Raising a lower bound with T1 and T2 operators, a few at a time: one C–H σ bond and one C–N σ bond of dimethylamine with its N–C3 bond stretched to 2.00 Å

Dimethylamine (C₂H₇N, SMILES CNC, with its heavy atoms numbered from the left), with its N–C3 bond stretched from 1.45 to 2.00 Å. Bond lengths in Å: C3–H9 1.10. We keep 4 electrons in 4 localized RHF/def2-SVP orbitals, and freeze the other 22. Filled in the mean field: 1 = σ(C3–H9), 2 = σ(N–C3). Empty: 3 = σ*(N–C3), 4 = σ*(C3–H9).

Let a_p and b_p remove an up and a down electron from orbital p, and E_pq = a_p†a_q + b_p†b_q. Then H = Σ h_pq E_pq + ½ Σ (pq|rs) (E_pq E_rs − δ_qr E_ps) is defined by these rounded integrals, with h_pq = h_qp and (pq|rs) = (qp|rs) = (rs|pq). Any others are set to zero. That can drop small repulsion integrals. With that and the rounding, this H is only a model of the active space. Energies are in millihartree.
h11 = −2040, h22 = −1699, h33 = −1392, h44 = −1176, h12 = −73, h13 = 43, h14 = −124, h23 = 157, h24 = −35, h34 = 47
(11|11) = 697, (11|22) = 339, (11|33) = 388, (11|44) = 630, (22|22) = 548, (22|33) = 528, (22|44) = 339, (33|33) = 557, (33|44) = 391, (44|44) = 624
(12|12) = 14, (13|13) = 22, (14|14) = 151, (23|23) = 171, (24|24) = 13, (34|34) = 21
(11|12) = −2, (11|13) = 2, (11|14) = 3, (11|23) = −110, (11|24) = 26, (11|34) = −5, (22|12) = 22, (22|13) = −25, (22|14) = 65, (22|23) = 48, (22|24) = −4, (22|34) = −11, (33|12) = 17, (33|13) = −19, (33|14) = 88, (33|23) = 13, (33|24) = −5, (33|34) = −3, (44|12) = −4, (44|13) = 3, (44|14) = −5, (44|23) = −111, (44|24) = 21, (44|34) = 2
(12|13) = −17, (12|14) = 14, (12|23) = −5, (12|24) = 8, (12|34) = −12, (13|14) = −8, (13|24) = −11, (13|34) = 18, (14|23) = −39, (14|24) = −10, (14|34) = 7, (23|24) = −9, (23|34) = −9, (24|34) = −14

E₀ is the lowest energy of this finite-basis H for N↑ = 2 up and N↓ = 2 down electrons. Write u_p = a_p†a_p and d_p = b_p†b_p for the occupations. ⟨H⟩ is linear in the moments, the expectation values of normal-ordered products, which make up the reduced density matrices (RDMs). As H is real, we can take the state to be real, so that a product and its adjoint have the same moment. We also average every state over exchanging up and down, so that ⟨d1⟩ = ⟨u1⟩ and so on. Minimizing ⟨H⟩ over all values of the moments that meet a chosen set of necessary conditions is a semidefinite program, and gives a lower bound (the variational 2-RDM method, or bootstrap).

The N-representability conditions that we impose are:
- Sum rules: ⟨(N↑ − 2)X⟩ = ⟨(N↓ − 2)X⟩ = 0, where X is 1, a_p†a_q or b_p†b_q.
- The square O†O has ⟨O†O⟩ ≥ 0 for every real combination O of the operators in a chosen basis, so that their moment matrix ⟨A†B⟩ is positive semidefinite. It has a block for each way of changing N↑ and N↓, up to exchanging them: a†a (with b†b and 1), a†b, aa, ba, a†a†, a†b†, a and a†. Complete blocks give the P (pair), Q (hole pair) and G (particle–hole) conditions.

For a cubic operator O, the three-body terms cancel in the anticommutator {O†, O} = O†O + OO†, which we take as its square. So ⟨{O†, O}⟩ ≥ 0 is one more condition on the same moments (Erdahl). Cubic operators in the basis get blocks of their own, with entries ⟨{A†, B}⟩. The blocks are a†aa (with b†ba) and b†aa, which if complete give the T2 condition, and aaa and baa, which give T1.

This H is small enough to diagonalize, so we do that first. To make a trial state, we take the main kets of the exact lowest state, and optimize and round their amplitudes. This trial state, which we don't normalize, gives an upper bound. In its kets, pq creates the singlet pair a_p†b_q† + a_q†b_p†, and pp creates a_p†b_p†.
ψ = 1000|11 22⟩ − 205|11 33⟩ − 90|22 44⟩ + 19|33 44⟩ − 15|11 23⟩ − 14|12 34⟩ + 12|11 34⟩ − 11|22 33⟩ + 9|14 23⟩ − 8|12 44⟩ − 7|12 33⟩ + 7|22 34⟩ − 5|11 44⟩ + 4|14 33⟩ − 3|14 22⟩ + 3|24 33⟩ − 2|13 44⟩
Its energy is U ≈ −4957.055, and its correlation energy, counted from its first ket, is 52. The orbitals hold 1.98, 1.92, 0.08 and 0.02 electrons. By the gap we mean U minus the lower bound, and by a gain or loss a rise or fall of the lower bound. We also use E₀ to judge our progress and decide when to stop.

We start with every linear and quadratic operator in the basis. The bound is then −4958.251.

At each step we look for single operators or small groups that would rule out the current minimizer, and shortlist them, mainly by cheap estimates that use ψ. We try each candidate by solving again, and keep the one that raises the bound most per operator. Those that we show or work through are picked afterwards: the winner, and a sample that favours large gains and violations. Choices are made before rounding, and ties or very near ties are broken arbitrarily. Gains, losses and computed bounds follow from the rounded gaps, so a very small gain or loss shows as zero. Moments, matrix entries, weights and other diagnostics are each rounded from unrounded values, so they can disagree in the last digits, or show as zero when small. Numbers are computed in floating point unless they are called proved. Proved bounds are rounded outwards, and the windows between them come from the printed numbers, as do percentages. By the minimizer we mean the optimal moments, taken near their analytic centre if they aren't unique.

The dual solution is a certificate: it writes ⟨H⟩ as the bound plus nonnegative terms, such as weighted squares. A term's slack is its value in ψ, so the slacks add up to the gap and show where the bound, or ψ, falls short. In a tight certificate, an operator's square can therefore have a large weight only if the operator nearly annihilates ψ. A certificate's split into squares isn't unique, so squares that we quote in different places can come from different splits. If a square averages to −v at the minimizer, forcing it up to zero should raise the bound by about kv²/2, where k is its stiffness. A new operator often gains more than that, since it allows other squares too. One extra solve gives the stiffness of every square: 1/k = gᵀ(∇²Φ)⁻¹g, where g is the gradient of that average with respect to the independent moments, and Φ = −μ Σ log det is the interior-point solver's barrier, summed over the blocks and scalar inequalities, at the central path's point with μ = gap/200.

Step 1. The gap is 1.196. We try 22 candidates, and show 9.
The off-diagonal moments that lower the minimizer's energy most, relative to ψ, are ⟨a1†b1†b4a4⟩ = −0.0918 (−0.0891 in ψ; coefficient 302 in ⟨H⟩, counting every term with this moment), ⟨a1†b2†b3a4⟩ = 0.027 (0.022 in ψ; coefficient −156 in ⟨H⟩), ⟨a1†b1†b3a3⟩ = −0.025 (−0.011 in ψ; coefficient 44 in ⟨H⟩) and ⟨a2†b2†b3a3⟩ = −0.1976 (−0.1963 in ψ; coefficient 342 in ⟨H⟩).
add | lowest eigenvector of the enlarged matrix | eigenvalue −v | eigenvector's square in ψ | k | kv²/2 | gain
a1†a3a2, b2†b1a3, b4†b3a3 | a1†a3a2 + 0.1 b4†b3a3 + 0.1 b2†b1a3 | −0.0010 | 0.00059 | 700000 | 0.35 | 0.320
b1†a4a1, b1†a3a2, b2†a3a1 | 0.8 b1†a4a1 + 0.6 b1†a3a2 + 0.2 b2†a3a1 | −0.0012 | 0.00026 | 860000 | 0.62 | 0.554
b1†a4a2, b2†a3a2 | b2†a3a2 + 0.1 b1†a4a2 | −0.00055 | 0.00028 | 490000 | 0.074 | 0.093
b3†a3a2, b4†a3a1 | b3†a3a2 + 0.1 b4†a3a1 | −0.00058 | 0.00035 | 620000 | 0.10 | 0.140
b1a3a1, b2a4a1, b2a3a2 | 0.7 b2a4a1 + 0.7 b2a3a2 − 0.2 b1a3a1 | −0.0012 | 0.00027 | 900000 | 0.65 | 0.554
b2a3a1, b1a3a2, b2a4a2 | 0.8 b1a3a2 + 0.5 b2a3a1 − 0.2 b2a4a2 | −0.0010 | 0.00058 | 210000 | 0.11 | 0.164
b1a4a1, b1a3a2, b2a4a2 | 0.8 b1a3a2 + 0.6 b1a4a1 − 0.2 b2a4a2 | −0.0012 | 0.00026 | 860000 | 0.62 | 0.554
b1a3a2, b2a4a2 | b1a3a2 − 0.1 b2a4a2 | −0.00067 | 0.00027 | 740000 | 0.17 | 0.161
b1a3a2, b3a4a3 | b1a3a2 + 0.021 b3a4a3 | −0.00039 | 0.00034 | 960000 | 0.073 | 0.073
We keep b1†a4a1, b1†a3a2 and b2†a3a1. The new certificate has b2†a3a1 in the square of b1†a4a1 + 0.99 b1†a3a2 + 0.18 b2†a3a1, with weight 353.

Step 2. The gap is 0.642. We try 24 candidates, and show 5.
Slack in each block or other part of the certificate, leaving out any that rounds to zero: a†a 0.33, a†b 0.06, aa 0.03, ba 0.07, a†a† 0.03, a†b† 0.05, b†aa 0.07.
Off the diagonal, the energy is lowered most by ⟨a1†b2†b3a4⟩ = 0.026 (0.022 in ψ; coefficient −156 in ⟨H⟩), ⟨a2†a3⟩ = −0.0121 (−0.0113 in ψ; coefficient 628 in ⟨H⟩) and ⟨d2a1†a3⟩ = 0.005 (0.000 in ψ; coefficient −100 in ⟨H⟩).
Gains from some candidates: b1†a2a1, b2†a3a2 and b3†a3a2 → 0.052; b1†a2a1 and b3†a3a2 → 0.029; b1†a4a2 → 0.015; b3†a4a3 → 0.021; b3a4a1 and b1a4a3 → 0.012.
A larger group can help where its members can't. So when progress is slow, we may also add many of a block's operators at once, and repeatedly drop those that the certificate needs least. Of the groups along the way that are small enough for one step (never over 14) and keep over 15% of the gain that the pruning starts with, we take the one that gains most per operator. Blocks that are hardly violated or lack fewer than four operators are left out. A dash means that the operators added gain too little to be worth pruning, or that pruning left no such group. In block a†aa the pruning starts from only 64 of the missing operators.
block | lowest eigenvalue if complete | missing operators | gain from all | group left by pruning | its gain | per operator
a†aa | −0.0024 | 88 | 0.624 | – | – | –
b†aa | −0.0015 | 21 | 0.576 | b1†a2a1, b1†a3a1, b1†a4a2, b2†a4a2, b2†a4a3, b3†a2a1, b3†a4a3, b4†a2a1, b4†a3a1, b4†a4a2, b4†a4a3 | 0.454 | 0.041
baa | −0.0015 | 24 | 0.576 | b1a2a1, b2a2a1, b1a3a1, b2a3a1, b1a4a1, b2a4a1, b3a4a1, b4a4a1, b1a4a2, b4a4a2, b1a4a3, b2a4a3, b3a4a3, b4a4a3 | 0.411 | 0.029
We keep b1†a2a1, b1†a3a1, b1†a4a2, b2†a4a2, b2†a4a3, b3†a2a1, b3†a4a3, b4†a2a1, b4†a3a1, b4†a4a2 and b4†a4a3.

Step 3. The gap is 0.188. We try 21 candidates, and show 8.
Slack by part: a†a 0.100, a†b 0.024, ba 0.017, a†b† 0.011, b†aa 0.036.
Terms with most slack, taking at most one from each block: the square of a2†a3 + b2†b3 − 0.81 a1†a4 − 0.86 + … with weight 79 has 0.054; the square of b4†a4a3 − 0.56 b1†a4a1 + 0.52 b4†a4a2 + 0.4 b1†a3a1 + … with weight 279 has 0.025.
The minimizer has ⟨u2a1†a4⟩ = −0.0043 (−0.0029 in ψ; coefficient 228 in ⟨H⟩). For A = b1†a4a1, B = b2†a4a2, C = b2†a2a1 and D = b2†a4a3,
⟨{A†, A}⟩ = ⟨u1⟩ + ⟨u1u4⟩ − ⟨u1d1⟩ − ⟨u1d4⟩ = 0.000499
⟨{A†, B}⟩ = −⟨a1†b2†b1a2⟩ = −0.000733, ⟨{B†, B}⟩ = ⟨u2⟩ + ⟨u2u4⟩ − ⟨u2d2⟩ − ⟨u2d4⟩ = 0.001391
⟨{A†, C}⟩ = −⟨a1†b2†b4a2⟩ = −0.000170, ⟨{B†, C}⟩ = −⟨u2a1†a4⟩ + ⟨d2a1†a4⟩ = 0.000336, ⟨{C†, C}⟩ = ⟨u2⟩ + ⟨u1u2⟩ − ⟨u1d2⟩ − ⟨u2d2⟩ = 0.00042
⟨{A†, D}⟩ = −⟨a1†b2†b1a3⟩ = −0.0003, ⟨{B†, D}⟩ = −⟨d2a2†a3⟩ + ⟨u4a2†a3⟩ = 0.0157, ⟨{C†, D}⟩ = ⟨a1†a2†a4a3⟩ = −0.0090, ⟨{D†, D}⟩ = ⟨u2⟩ − ⟨u2d3⟩ − ⟨u2d4⟩ + ⟨u3u4⟩ = 0.95
So O = A + 0.9B − 0.7C − 0.02D has ⟨{O†, O}⟩ = −0.00010, against 0.00010 in ψ.
Adding b2†a2a1 would give the enlarged matrix the lowest eigenvalue −0.00017, whose eigenvector's square has stiffness 350000, which suggests a gain of 0.005. It gains 0.007.
Other candidates:
add | eigenvector | −v | in ψ | k | kv²/2 | gain
b1†a4a3 | 0.6 b4†a4a3 + 0.6 b4†a4a2 + 0.3 b1†a3a1 + 0.013 b1†a4a3 + … | −0.000094 | 0.000025 | 5900000 | 0.026 | 0.031
b2†a3a2 | 0.7 b2†a3a2 + 0.5 b4†a4a3 + 0.4 b4†a4a2 − 0.3 b1†a2a1 + … | −0.00029 | 0.000012 | 160000 | 0.007 | 0.017
b3†a3a2 | 0.7 b3†a3a2 + 0.5 b1†a3a2 + 0.4 b1†a3a1 − 0.2 b4†a4a3 + … | −0.00023 | 0.000027 | 450000 | 0.012 | 0.016
b4†a3a2 | 0.6 b4†a3a2 + 0.5 b4†a4a2 − 0.4 b1†a3a2 + 0.3 b4†a4a3 + … | −0.00015 | 0.000014 | 1100000 | 0.012 | 0.026
b4a2a1, b2a4a1, b4a3a2 | 0.8 b4a2a1 + 0.6 b2a4a1 − 0.2 b4a3a2 | −0.00010 | 0.000083 | 120000 | 0.001 | 0.000
b4a2a1, b2a4a1, b4a4a2 | 0.8 b4a2a1 + 0.6 b2a4a1 + 0.03 b4a4a2 | −0.00010 | 0.000059 | 120000 | 0.001 | 0.000
b4a2a1, b2a4a1, b1a4a3 | 0.6 b4a2a1 + 0.6 b2a4a1 − 0.4 b1a4a3 | −0.00015 | 0.000058 | 120000 | 0.001 | 0.001
We keep b1†a4a3, which takes two electrons from σ*(N–C3) and σ*(C3–H9) and puts one into σ(C3–H9).

Step 4. The gap is 0.157. We try 20 candidates, and show 8.
The minimizer has ⟨u3a1†a4⟩ = −0.0012 (−0.0008 in ψ; coefficient 280 in ⟨H⟩). For A = b4†a4a3, B = b4†a4a1, C = b4†a4a2 and D = b4†a3a1,
⟨{A†, A}⟩ = ⟨u4⟩ + ⟨u3u4⟩ − ⟨u3d4⟩ − ⟨u4d4⟩ = 0.000260
⟨{A†, B}⟩ = ⟨u4a1†a3⟩ − ⟨d4a1†a3⟩ = 0.000188, ⟨{B†, B}⟩ = ⟨u4⟩ + ⟨u1u4⟩ − ⟨u1d4⟩ − ⟨u4d4⟩ = 0.00058
⟨{A†, C}⟩ = ⟨u4a2†a3⟩ − ⟨d4a2†a3⟩ = 0.000040, ⟨{B†, C}⟩ = ⟨u4a1†a2⟩ − ⟨d4a1†a2⟩ = −0.000064, ⟨{C†, C}⟩ = ⟨u4⟩ + ⟨u2u4⟩ − ⟨u2d4⟩ − ⟨u4d4⟩ = 0.00130
⟨{A†, D}⟩ = −⟨u3a1†a4⟩ + ⟨d4a1†a4⟩ = 0.00166, ⟨{B†, D}⟩ = ⟨u1a3†a4⟩ − ⟨d4a3†a4⟩ = −0.00187, ⟨{C†, D}⟩ = ⟨a1†a3†a4a2⟩ = 0.00630, ⟨{D†, D}⟩ = ⟨u4⟩ + ⟨u1u3⟩ − ⟨u1d4⟩ − ⟨u3d4⟩ = 0.0481
So O = A − 0.6B + 0.6C − 0.13D has ⟨{O†, O}⟩ = −0.000088, against 0.00016 in ψ.
Adding b4†a4a1 would give eigenvalue −0.00016 and stiffness 500000, so we expect 0.006. It gains 0.015.
Other candidates:
add | eigenvector | −v | in ψ | k | kv²/2 | gain
b2†a2a1 | 0.7 b2†a2a1 + 0.6 b1†a3a1 + 0.3 b1†a2a1 − 0.2 b2†a4a2 + … | −0.00021 | 0.000024 | 230000 | 0.005 | 0.016
b2†a3a2, b3†a3a2, b4†a3a2 | 0.5 b3†a3a2 − 0.4 b4†a3a2 − 0.4 b2†a3a2 + 0.4 b1†a3a2 + … | −0.00039 | 0.000005 | 380000 | 0.029 | 0.068
b3†a4a1 | 0.7 b3†a4a1 − 0.5 b1†a4a1 + 0.4 b2†a4a2 − 0.2 b1†a3a1 + … | −0.00028 | 0.000034 | 240000 | 0.009 | 0.010
b3†a3a2 | 0.7 b3†a3a2 + 0.6 b1†a3a2 − 0.3 b4†a4a3 + 0.3 b1†a3a1 + … | −0.00022 | 0.000044 | 380000 | 0.009 | 0.015
b3†a4a2 | 0.7 b4†a4a2 + 0.4 b4†a4a3 − 0.4 b1†a4a1 − 0.07 b3†a4a2 + … | −0.000025 | 0.0000082 | 13000000 | 0.004 | 0.008
b4†a3a2 | 0.6 b4†a3a2 + 0.4 b4†a4a2 + 0.4 b4†a4a3 − 0.4 b1†a3a2 + … | −0.00014 | 0.000018 | 1300000 | 0.013 | 0.026
b2a4a1, b1a4a3, b2a4a3 | 0.6 b1a4a3 − 0.5 b2a4a1 + 0.5 b2a4a3 | −0.000017 | 0.00016 | 250000 | <0.001 | 0.000
We keep b4†a3a2, which takes two electrons from σ(N–C3) and σ*(N–C3) and puts one into σ*(C3–H9). Since b4†a3a2 takes an electron from the nearly empty σ*(N–C3), and its adjoint takes an electron from the nearly empty σ*(C3–H9), both nearly annihilate ψ, and its square averages to only 0.0002 there. The new certificate has b4†a3a2 in the square of b1†a3a2 + 0.6 b1†a3a1 − 0.42 b4†a4a2 − 0.31 b4†a3a2 + …, with weight 468, and its cross terms with b4†a3a2 supply −288 of the coefficient −496 of ⟨a1†a4⟩ in ⟨H⟩.

Step 5. The gap is 0.131. We try 19 candidates, and show 7.
Slack by part: a†a 0.060, a†b 0.029, ba 0.010, a†b† 0.010, b†aa 0.022.
The minimizer has ⟨d2a1†a3⟩ = 0.0023 (0.0000 in ψ; coefficient −100 in ⟨H⟩) and ⟨a2†b4†b2a4⟩ = −0.00054 (−0.00023 in ψ; coefficient 26 in ⟨H⟩). For A = b4a2a1, B = b2a4a1 and C = b2a4a3,
⟨{A†, A}⟩ = 1 − ⟨u1⟩ − ⟨u2⟩ − ⟨u4⟩ + ⟨u1u2⟩ + ⟨u1d4⟩ + ⟨u2d4⟩ = 0.00024
⟨{A†, B}⟩ = ⟨a2†b4†b2a4⟩ = −0.00054, ⟨{B†, B}⟩ = 1 − ⟨u1⟩ − ⟨u2⟩ − ⟨u4⟩ + ⟨u1u4⟩ + ⟨u1d2⟩ + ⟨u2d4⟩ = 0.00050
⟨{A†, C}⟩ = 0, ⟨{B†, C}⟩ = −⟨a1†a3⟩ + ⟨u4a1†a3⟩ + ⟨d2a1†a3⟩ = 0.00027, ⟨{C†, C}⟩ = 1 − ⟨u2⟩ − ⟨u3⟩ − ⟨u4⟩ + ⟨u2d3⟩ + ⟨u2d4⟩ + ⟨u3u4⟩ = 0.0004
So O = A + 0.9B − 0.4C has ⟨{O†, O}⟩ = −0.00046, against 0.00011 in ψ.
Adding b4a2a1, b2a4a1 and b2a4a3 would give eigenvalue −0.00023 and stiffness 250000, so we expect 0.007. They gain 0.006, though none of them helps alone.
Other candidates:
add | eigenvector | −v | in ψ | k | kv²/2 | gain
b2†a2a1, b4†a4a1 | 0.6 b4†a4a1 − 0.6 b2†a2a1 − 0.4 b4†a4a3 − 0.2 b1†a3a1 + … | −0.00043 | 0.000009 | 260000 | 0.024 | 0.038
b2†a3a2 | 0.7 b2†a3a2 + 0.6 b4†a4a3 + 0.3 b4†a4a2 − 0.2 b1†a2a1 + … | −0.00033 | 0.000004 | 330000 | 0.018 | 0.023
b3†a3a2 | 0.7 b3†a3a2 + 0.6 b1†a3a2 − 0.2 b4†a4a3 + 0.2 b1†a3a1 + … | −0.00031 | 0.000017 | 410000 | 0.020 | 0.021
b3†a4a2 | 0.6 b4†a3a2 − 0.4 b4†a4a3 − 0.4 b4†a4a2 + 0.1 b3†a4a2 + … | −0.000048 | 0.0000075 | 3900000 | 0.004 | 0.008
b4a2a1, b2a4a1, b4a3a2 | 0.8 b4a2a1 + 0.6 b2a4a1 − 0.3 b4a3a2 | −0.00024 | 0.000088 | 260000 | 0.007 | 0.006
b4a2a1, b2a4a1, b1a4a3 | 0.7 b4a2a1 + 0.6 b2a4a1 − 0.3 b1a4a3 | −0.00023 | 0.000056 | 270000 | 0.007 | 0.005
We keep b2†a3a2, which takes two electrons from σ(N–C3) and σ*(N–C3) and puts one into σ(N–C3).

Step 6. The gap is 0.108. We try 11 candidates, and show 5.
Terms with most slack: the square of a1†a4 + b1†b4 − 0.62 a2†a3 − 0.62 b2†b3 + … with weight 124 has 0.035; the square of b1†a3a1 + 0.63 b4†a4a3 − 0.53 b2†a4a2 + 0.51 b1†a2a1 + … with weight 355 has 0.010.
The minimizer has ⟨d2a1†a3⟩ = 0.0023 (0.0000 in ψ; coefficient −100 in ⟨H⟩). For A = b2†a2a1, B = b2†a3a2, C = b1†a4a2 and D = b2†a3a1,
⟨{A†, A}⟩ = ⟨u2⟩ + ⟨u1u2⟩ − ⟨u1d2⟩ − ⟨u2d2⟩ = 0.000397
⟨{A†, B}⟩ = −⟨u2a1†a3⟩ + ⟨d2a1†a3⟩ = 0.000300, ⟨{B†, B}⟩ = ⟨u2⟩ + ⟨u2u3⟩ − ⟨u2d2⟩ − ⟨u2d3⟩ = 0.000493
⟨{A†, C}⟩ = ⟨a1†b1†b4a2⟩ = −0.00041, ⟨{B†, C}⟩ = −⟨a1†b3†b4a2⟩ = −0.00379, ⟨{C†, C}⟩ = ⟨u1⟩ − ⟨u1d2⟩ − ⟨u1d4⟩ + ⟨u2u4⟩ = 0.048
⟨{A†, D}⟩ = ⟨u1a2†a3⟩ − ⟨d2a2†a3⟩ = 0.00329, ⟨{B†, D}⟩ = ⟨u3a1†a2⟩ − ⟨d2a1†a2⟩ = 0.00057, ⟨{C†, D}⟩ = 0, ⟨{D†, D}⟩ = ⟨u2⟩ + ⟨u1u3⟩ − ⟨u1d2⟩ − ⟨u2d3⟩ = 0.048
So O = A − B − 0.07C − 0.06D has ⟨{O†, O}⟩ = −0.00010, against 0.00019 in ψ.
Adding b2†a2a1 would give eigenvalue −0.00021 and stiffness 230000, so we expect 0.005. It gains 0.010.
Other candidates:
add | eigenvector | −v | in ψ | k | kv²/2 | gain
b2†a4a1 | 0.7 b2†a4a1 + 0.4 b1†a2a1 + 0.4 b4†a4a2 + 0.4 b2†a4a2 + … | −0.000079 | 0.000010 | 1100000 | 0.003 | 0.007
b3†a4a1 | 0.7 b3†a4a1 − 0.5 b1†a4a1 − 0.3 b1†a3a1 + 0.2 b2†a4a2 + … | −0.00031 | 0.000020 | 280000 | 0.013 | 0.018
b3†a3a2 | 0.7 b3†a3a2 + 0.6 b1†a3a2 − 0.2 b4†a4a2 − 0.2 b4†a3a2 + … | −0.00026 | 0.000021 | 400000 | 0.014 | 0.019
b3†a4a2 | 0.5 b4†a3a2 − 0.5 b1†a3a2 − 0.4 b4†a4a2 + 0.1 b3†a4a2 + … | −0.000048 | 0.0000065 | 2900000 | 0.003 | 0.010
We keep b3†a3a2, which takes two electrons from σ(N–C3) and σ*(N–C3) and puts one into σ*(N–C3).

With 18 operators added, the bound is −4957.144 and the gap is 0.089. We stop here, because little is left to gain in this way.

To judge what completing one block would gain, we can add up kv²/2 over the negative eigenvectors that it would have at the last minimizer:
block | lowest eigenvalue | Σ kv²/2 | gain
a†aa | −0.00038 | 0.089 | 0.071
b†aa | −0.00017 | 0.017 | 0.023
aaa | 0 | 0 | 0.000
baa | −0.00017 | 0.017 | 0.023
Completing every cubic block would leave a gap of 0.018.

To see which of the first 5 choices still matter, we take each out of the final basis in turn:
operators | gain when added | loss if removed now
b1†a4a1, b1†a3a2, b2†a3a1 | 0.554 | 0.264
b1†a2a1, b1†a3a1, b1†a4a2, b2†a4a2, b2†a4a3, b3†a2a1, b3†a4a3, b4†a2a1, b4†a3a1, b4†a4a2, b4†a4a3 | 0.454 | 0.529
b1†a4a3 | 0.031 | 0.006
b4†a3a2 | 0.026 | 0.035
b2†a3a2 | 0.023 | 0.021

Call an orbital full if it holds over 1.5 electrons in ψ, empty if under 0.5, and otherwise half-full. This is what the bound loses when a whole class of operators is taken out of the basis, leaving aside the constant and any linear operators:
takes electrons from | puts them into | operators | loss
full, full | full | 1 | 0.014
empty, full | full | 7 | 0.708
empty, empty | full | 2 | 0.130
full, full | empty | 2 | 0.231
empty, full | empty | 4 | 0.198
empty, empty | empty | 2 | 0.054

The sum-of-squares certificate for the conditions that we chose, rounded to rational numbers and verified in exact arithmetic, proves E₀ ≥ −4957.144. These are some of its main squares:
weight | operator | slack
530 | a2†b2† + 0.2 a3†b3† + 0.09 a1†b1† + 0.07 a1†b2† + … | 0.007
144 | b3a3 + 0.2 b2a2 + 0.13 b4a1 + 0.13 b1a4 + … | 0.004
972 | b1†a3a2 − 0.13 b4†a3a2 + 0.07 b1†a3a1 − 0.07 b1†a4a2 + … | 0.002
651 | b1†a3a1 − 0.33 b2†a4a2 + 0.21 b3†a4a3 + 0.18 b4†a4a3 + … | 0.007
479 | b3†a4a3 − 0.31 b1†a4a1 − 0.28 b2†a4a2 + 0.23 b4†a4a3 + … | 0.006
258 | b2†a3a2 + 0.86 b1†a4a1 − 0.59 b3†a3a2 + 0.35 b1†a2a1 + … | 0.002
To see why a2†b2† and a3†b3† go together, note that a2†b2†|11 33⟩ = a3†b3†|11 22⟩. These kets have amplitudes −205 and 1000 in ψ, so they cancel in a2†b2† + 0.2 a3†b3†. Its square averages to 0.00036 in ψ, against 0.041 for a2†b2† alone.
Note that b3a3|11 33⟩ = b2a2|11 22⟩. These kets have amplitudes −205 and 1000 in ψ, so they cancel in b3a3 + 0.2 b2a2. Its square averages to 0.00028 in ψ, against 0.040 for b3a3 alone.
Since b1†a3a2 puts an electron into the nearly full σ(C3–H9), and its adjoint puts an electron into the nearly full σ(N–C3), both nearly annihilate ψ, and its square averages to only 0.0003 there.

With the trial state, we have proved −4957.144 ≤ E₀ ≤ −4957.054, a window of 0.090, or 0.17% of ψ's correlation energy. Our earlier diagonalization gave E₀ ≈ −4957.072, so the lower bound is off by 0.072 and the upper by 0.018.